Energy bounds for the spin-½ Ising–XX chain with Thue–Morse bonds

An infinite chain has spins Sₙ of length ½ (ħ = 1). A bond of type A adds SᶻₙSᶻₙ₊₁ to H, and one of type B adds 0.25 (SˣₙSˣₙ₊₁ + SʸₙSʸₙ₊₁). The letters are those of the infinite word that A → AB, B → BA generates. Bound the ground-state energy per site, e.

Bounds are rounded outwards (lower ones down, upper ones up). Gaps come from the printed bounds.

The word begins ABBABAABBAABABBABAABABBA. The letter counts transform by [[1, 1], [1, 1]], with leading eigenvalue 2, so A and B have frequencies 1/2 and 1/2. Counting longer words in the substituted ones gives theirs likewise. Share each term equally among the windows of three spins that hold it. H is the sum of the windows' operators, so e is at least the mean of their lowest levels.

bonds | frequency | operator | lowest level
AA | 1/6 | 0.5 Sᶻ₁Sᶻ₂ + 0.5 Sᶻ₂Sᶻ₃ | −0.25
AB | 1/3 | 0.5 Sᶻ₁Sᶻ₂ + 0.125 (Sˣ₂Sˣ₃ + Sʸ₂Sʸ₃) | −√5/16 ≈ −0.1398
BA | 1/3 | 0.125 (Sˣ₁Sˣ₂ + Sʸ₁Sʸ₂) + 0.5 Sᶻ₂Sᶻ₃ | −√5/16 ≈ −0.1398
BB | 1/6 | 0.125 (Sˣ₁Sˣ₂ + Sʸ₁Sʸ₂) + 0.125 (Sˣ₂Sˣ₃ + Sʸ₂Sʸ₃) | −√2/16 ≈ −0.0884

So e ≥ −0.1496.

On four spins equal shares give −0.1503. Shares may depend on the word, if they still add up along the chain. These optimized and rounded ones do better:

bonds | frequency | operator | lowest level
AAB | 1/6 | 0.68 Sᶻ₂Sᶻ₃ + 0.07 (Sˣ₃Sˣ₄ + Sʸ₃Sʸ₄) | −√1205/200 ≈ −0.1736
ABA | 1/6 | 0.32 Sᶻ₁Sᶻ₂ + 0.1 (Sˣ₂Sˣ₃ + Sʸ₂Sʸ₃) + 0.32 Sᶻ₃Sᶻ₄ | −√281/100 ≈ −0.1676
ABB | 1/6 | 0.32 Sᶻ₁Sᶻ₂ + 0.16 (Sˣ₂Sˣ₃ + Sʸ₂Sʸ₃) + 0.03 (Sˣ₃Sˣ₄ + Sʸ₃Sʸ₄) | −0.1182
BAA | 1/6 | 0.08 (Sˣ₁Sˣ₂ + Sʸ₁Sʸ₂) + 0.68 Sᶻ₂Sᶻ₃ | −√305/100 ≈ −0.1746
BAB | 1/6 | 0.08 (Sˣ₁Sˣ₂ + Sʸ₁Sʸ₂) + 0.36 Sᶻ₂Sᶻ₃ + 0.07 (Sˣ₃Sˣ₄ + Sʸ₃Sʸ₄) | −3√61/200 ≈ −0.1172
BBA | 1/6 | 0.02 (Sˣ₁Sˣ₂ + Sʸ₁Sʸ₂) + 0.14 (Sˣ₂Sˣ₃ + Sʸ₂Sʸ₃) + 0.32 Sᶻ₃Sᶻ₄ | −0.1093

So e ≥ −0.1435.

On five spins equal shares give −0.1456. These optimized and rounded ones do better:

bonds | frequency | operator | lowest level
AABA | 1/12 | 0.9 Sᶻ₂Sᶻ₃ + 0.12 (Sˣ₃Sˣ₄ + Sʸ₃Sʸ₄) + 0.1 Sᶻ₄Sᶻ₅ | −√661/100 ≈ −0.2571
AABB | 1/12 | Sᶻ₂Sᶻ₃ + 0.22 (Sˣ₃Sˣ₄ + Sʸ₃Sʸ₄) + 0.03 (Sˣ₄Sˣ₅ + Sʸ₄Sʸ₅) | −0.2803
ABAA | 1/12 | 0.1 Sᶻ₁Sᶻ₂ + 0.12 (Sˣ₂Sˣ₃ + Sʸ₂Sʸ₃) + 0.9 Sᶻ₃Sᶻ₄ | −√661/100 ≈ −0.2571
ABAB | 1/12 | 0.1 Sᶻ₁Sᶻ₂ + 0.06 (Sˣ₂Sˣ₃ + Sʸ₂Sʸ₃) + 0.4 Sᶻ₃Sᶻ₄ + 0.05 (Sˣ₄Sˣ₅ + Sʸ₄Sʸ₅) | −(5 + √461)/200 ≈ −0.1324
ABBA | 1/6 | 0 | 0
BAAB | 1/6 | 0.01 (Sˣ₄Sˣ₅ + Sʸ₄Sʸ₅) | −0.005
BABA | 1/12 | 0.06 (Sˣ₁Sˣ₂ + Sʸ₁Sʸ₂) + 0.4 Sᶻ₂Sᶻ₃ + 0.08 (Sˣ₃Sˣ₄ + Sʸ₃Sʸ₄) + 0.1 Sᶻ₄Sᶻ₅ | −0.1374
BABB | 1/12 | 0.06 (Sˣ₁Sˣ₂ + Sʸ₁Sʸ₂) + 0.5 Sᶻ₂Sᶻ₃ + 0.18 (Sˣ₃Sˣ₄ + Sʸ₃Sʸ₄) + 0.03 (Sˣ₄Sˣ₅ + Sʸ₄Sʸ₅) | −0.1757
BBAA | 1/12 | 0.02 (Sˣ₁Sˣ₂ + Sʸ₁Sʸ₂) + 0.22 (Sˣ₂Sˣ₃ + Sʸ₂Sʸ₃) + Sᶻ₃Sᶻ₄ | −0.2767
BBAB | 1/12 | 0.02 (Sˣ₁Sˣ₂ + Sʸ₁Sʸ₂) + 0.16 (Sˣ₂Sˣ₃ + Sʸ₂Sʸ₃) + 0.5 Sᶻ₃Sᶻ₄ + 0.05 (Sˣ₄Sˣ₅ + Sʸ₄Sʸ₅) | −0.1646

So e ≥ −0.1410.

From above, cut the chain into blocks in symmetrized ground states, so that cut bonds average to zero. For example, open blocks have ground energies −0.250 for A, −0.125 for B, −0.530 for AAB, −0.515 for ABA, −0.388 for ABB and −0.354 for BAB. Optimized cuts give e ≤ −0.093 for blocks of up to 2 spins, −0.1299 for 4, −0.1329 for 6, −0.1341 for 8, −0.1350 for 10, −0.1356 for 12 and −0.1356 for 14. With up to six, the main blocks are BABAA (19% of the spins), ABBAA (19%) and AABAB (19%). After 10 substitutions A and B become blocks of 1024 and 1024 spins that tile the chain with the frequencies of A and B. On them, matrix-product states of bond dimension 16 have energies of at most −140.38558 and −140.52840, so the mean energy over the mean length gives e ≤ −0.137165.

In the optimized lower bounds below, each window may pass to the next any operator on their common spins, which can beat the shares printed above. A gap is the distance to −0.137165, as a fraction of |e| ≈ 0.137165.

spins | words | equal shares | gap | optimized | gap | time
3 | 4 | −0.1496 | 9.1% | −0.1496 | 9.1% | 0.09 s
4 | 6 | −0.1503 | 9.6% | −0.14321 | 4.4% | 0.2 s
5 | 10 | −0.1456 | 6.1% | −0.1395 | 1.7% | 0.6 s
6 | 12 | −0.1446 | 5.4% | −0.137256 | 0.066% | 2 s

Hence −0.137256 ≤ e ≤ −0.137165. The lower bound comes from the optimized windows of six spins in this table, by a separate certificate that is not printed.